Ground-state bootstrap of coupled anharmonic modes

On the whole of ℝ³, with ħ = 1, H = ½(p_x² + p_y² + p_z²) + V and
  V = −2x² + x⁴ − 2y² + 0.5y⁴ + 0.5z² + 0.25z⁴ − 0.5x²z + 0.25xy + 0.5y²z.
Bound the ground energy E₀ on both sides.

Bounds, including derived ones, are rounded outwards (lower ones down, upper ones up). Widths, growth factors and percentages come from the printed numbers.

The ground state is invariant under (x, y) → (−x, −y). The partial derivatives of V are
  V_x = 4x³ − xz − 4x + 0.25y
  V_y = 2y³ + yz + 0.25x − 4y
  V_z = z³ − 0.5x² + 0.5y² + z
Stationarity, ⟨[H, O]⟩ = 0, gives
  O = xp_x: ⟨p_x²⟩ = 4⟨x⁴⟩ − ⟨x²z⟩ − 4⟨x²⟩ + 0.25⟨xy⟩
  O = yp_y: ⟨p_y²⟩ = 2⟨y⁴⟩ + ⟨y²z⟩ + 0.25⟨xy⟩ − 4⟨y²⟩
  O = zp_z: ⟨p_z²⟩ = ⟨z⁴⟩ − 0.5⟨x²z⟩ + 0.5⟨y²z⟩ + ⟨z²⟩
  O = p_z: ⟨z³⟩ − 0.5⟨x²⟩ + 0.5⟨y²⟩ + ⟨z⟩ = 0
  O = xp_y − yp_x: −4⟨x³y⟩ + 2⟨xy³⟩ + 2⟨xyz⟩ + 0.25⟨x²⟩ − 0.25⟨y²⟩ = 0
So E₀ = ⟨ε⟩, with ε = 3x⁴ + 1.5y⁴ + 0.75z⁴ − 1.25x²z + 1.25y²z − 4x² + 0.5xy − 4y² + z².

Every state has ⟨O†O⟩ ≥ 0, and the ground state also has ⟨O†[H, O]⟩ ≥ 0, as O cannot lower its energy. For O = ∂_x + W, with a polynomial W, these are ⟨P⟩ ≥ 0 and ⟨N⟩ ≥ 0, where
  P = xV_x + W² − W_x, N = ½V_xx − 2WV_x + 0.5|∇W|², and likewise in the other variables.

From below:
  O = ∂_x + 0.7x + 0.2y: P₁ = 4x⁴ − x²z − 3.51x² + 0.53xy + 0.04y² − 0.7
  O = ∂_y + 0.2x + 0.3y: P₂ = 2y⁴ + y²z + 0.04x² + 0.37xy − 3.91y² − 0.3
  O = ∂_z − 0.1 + 1.2z − 0.4x² + 0.4y² − 0.2z²: P₃ = 0.16x⁴ − 0.32x²y² + 0.16x²z² + 0.16y⁴ − 0.16y²z² + 1.04z⁴ − 1.46x²z + 1.46y²z − 0.48z³ + 0.08x² − 0.08y² + 2.48z² + 0.16z − 1.19
  ε − 0.5P₁ − 0.5P₂ − 0.5P₃ = 0.92x⁴ + 0.16x²y² − 0.08x²z² + 0.42y⁴ + 0.08y²z² + 0.23z⁴ − 0.02x²z + 0.02y²z + 0.24z³ − 2.305x² + 0.05xy − 2.025y² − 0.24z² − 0.08z + 1.095
This equals −2.6 + Σ vᵀGv, where the positive pivots of G's Gaussian elimination show that it is a sum of squares:
  v = (z², y², x², z, 1), G = [0.23, 0.04, −0.04, 0.12, −0.17; 0.04, 0.42, 0.08, 0.01, −1.022; −0.04, 0.08, 0.92, −0.01, −1.171; 0.12, 0.01, −0.01, 0.1, −0.04; −0.17, −1.022, −1.171, −0.04, 3.695], pivots ≈ 0.23, 0.41, 0.89, 0.037, 0.048
  v = (y, x), G = [0.019, 0.025; 0.025, 0.037], pivots ≈ 0.019, 0.0041
Hence E₀ ≥ −2.6.

From above:
  O = ∂_x + 2.3x: N₄ = −18.4x⁴ + 4.6x²z + 24.4x² − 1.15xy − 0.5z + 0.645
  O = ∂_y + 1.2y: N₅ = −4.8y⁴ − 2.4y²z − 0.6xy + 12.6y² + 0.5z − 1.28
  O = ∂_z + 1.8z: N₆ = −3.6z⁴ + 1.8x²z − 1.8y²z − 2.1z² + 2.12
  −ε − 0.166N₄ − 0.314N₅ − 0.295N₆ + 0.059V_z = 0.0544x⁴ + 0.0072y⁴ + 0.312z⁴ − 0.0446x²z + 0.0346y²z + 0.059z³ − 0.0799x² − 0.1207xy + 0.0731y² − 0.3805z² − 0.015z − 0.33055
This equals −0.6 + Σ vᵀGv:
  v = (z², y², x², z, 1), G = [0.312, −0.00495, 0, 0.0295, −0.21; −0.00495, 0.0072, 0, 0.0101, −0.00545; 0, 0, 0.0544, −0.0223, −0.06395; 0.0295, 0.0101, −0.0223, 0.0395, −0.0075; −0.21, −0.00545, −0.06395, −0.0075, 0.26945], pivots ≈ 0.31, 0.0071, 0.054, 0.012, 0.042
  v = (yz, y, x), G = [0.0099, 0.0072, 0; 0.0072, 0.084, −0.06035; 0, −0.06035, 0.048], pivots ≈ 0.0099, 0.079, 0.0018
Hence E₀ ≤ 0.6.

Give weight 1 to x, y and z and weight 2 to each momentum. Both conditions, for all O up to a total weight, and stationarity, for products of two such O, form a semidefinite program in the moments. Its least and greatest ⟨H⟩ bound E₀, and its duals are checked exactly. The width between the bounds is relative to the zero-point energy, E₀ − min V ≈ 3.02.

constraints | free moments | lower | upper | width | seconds
⟨V⟩ with position moments only | 18 | −3.5210 | none | — | 0.03
weight 2, without ⟨O†[H, O]⟩ ≥ 0 | 16 | −2.46 | none | — | 0.05
weight 2 (13 operators) | 24 | −2.46 | 0.45 | 0.96 | 0.06
weight 3 (32 operators) | 68 | −0.68 | 0.16 | 0.28 | 0.3
weight 4 (71 operators) | 135 | −0.5082 | −0.34 | 0.056 | 4
weight 5 (140 operators) | 274 | −0.50199 | −0.465 | 0.012 | 65

Trial states give E₀ ≤ −0.416 (Hartree product) and E₀ ≤ −0.50163 (24 oscillator states a variable). The bootstrap's upper bound passes the first at weight 5.

With constraints left out at weight 3, each bound's distance from the opposite end of the best interval, [−0.50199, −0.50163], grows by the factor in brackets:

restriction | lower | upper
no O above weight 2 mixes variables | −0.70 (×1.1) | 0.28 (×1.2)
⟨O†O⟩ only without momenta | −3.38 (×16) | 0.37 (×1.3)
⟨O†O⟩ only to weight 2 | −2.46 (×11) | 0.39 (×1.3)
no O of weight 3 acts on x | −1.40 (×5.0) | 0.27 (×1.2)
no O of weight 3 acts on y | −1.72 (×6.8) | 0.28 (×1.2)

The same constraints bound other means. The further columns are uncertified.

mean of | certified at weight 3 | a loose optimum at weight 2, without ⟨O†[H, O]⟩ ≥ 0 | Hartree product state
z | [−0.36, −0.01] | −0.25 | −0.25
x² | [0.43, 0.81] | 1.064 | 0.56
y² | [0.8, 2.0] | 2.21 | 1.59
z² | [0.36, 0.49] | 0.46 | 0.41
xy | [−0.9, 0.4] | −0.84 | −0.16
y²z² | [0.34, 1.00] | 1.02 | 0.65
x²z² | [0.16, 0.37] | 0.49 | 0.23
x⁴ | [0.56, 1.11] | 1.132 | 0.70
p_x² | [0.56, 1.14] | 0.33 | 0.64

The loose optimum has ⟨x⁴⟩/⟨x²⟩² = 1.00, as if |x| took a single value, while the true ratio is in [0.8, 6.1]. The covariance of x and y is in [−0.9, 0.4], which leaves its sign open. A Gaussian with variances 0.38, 0.2 and 0.33, centred at (−0.27, 1.3, −0.32), gives E₀ ≤ −0.212, above the best upper bound by 9.6% of the zero-point energy.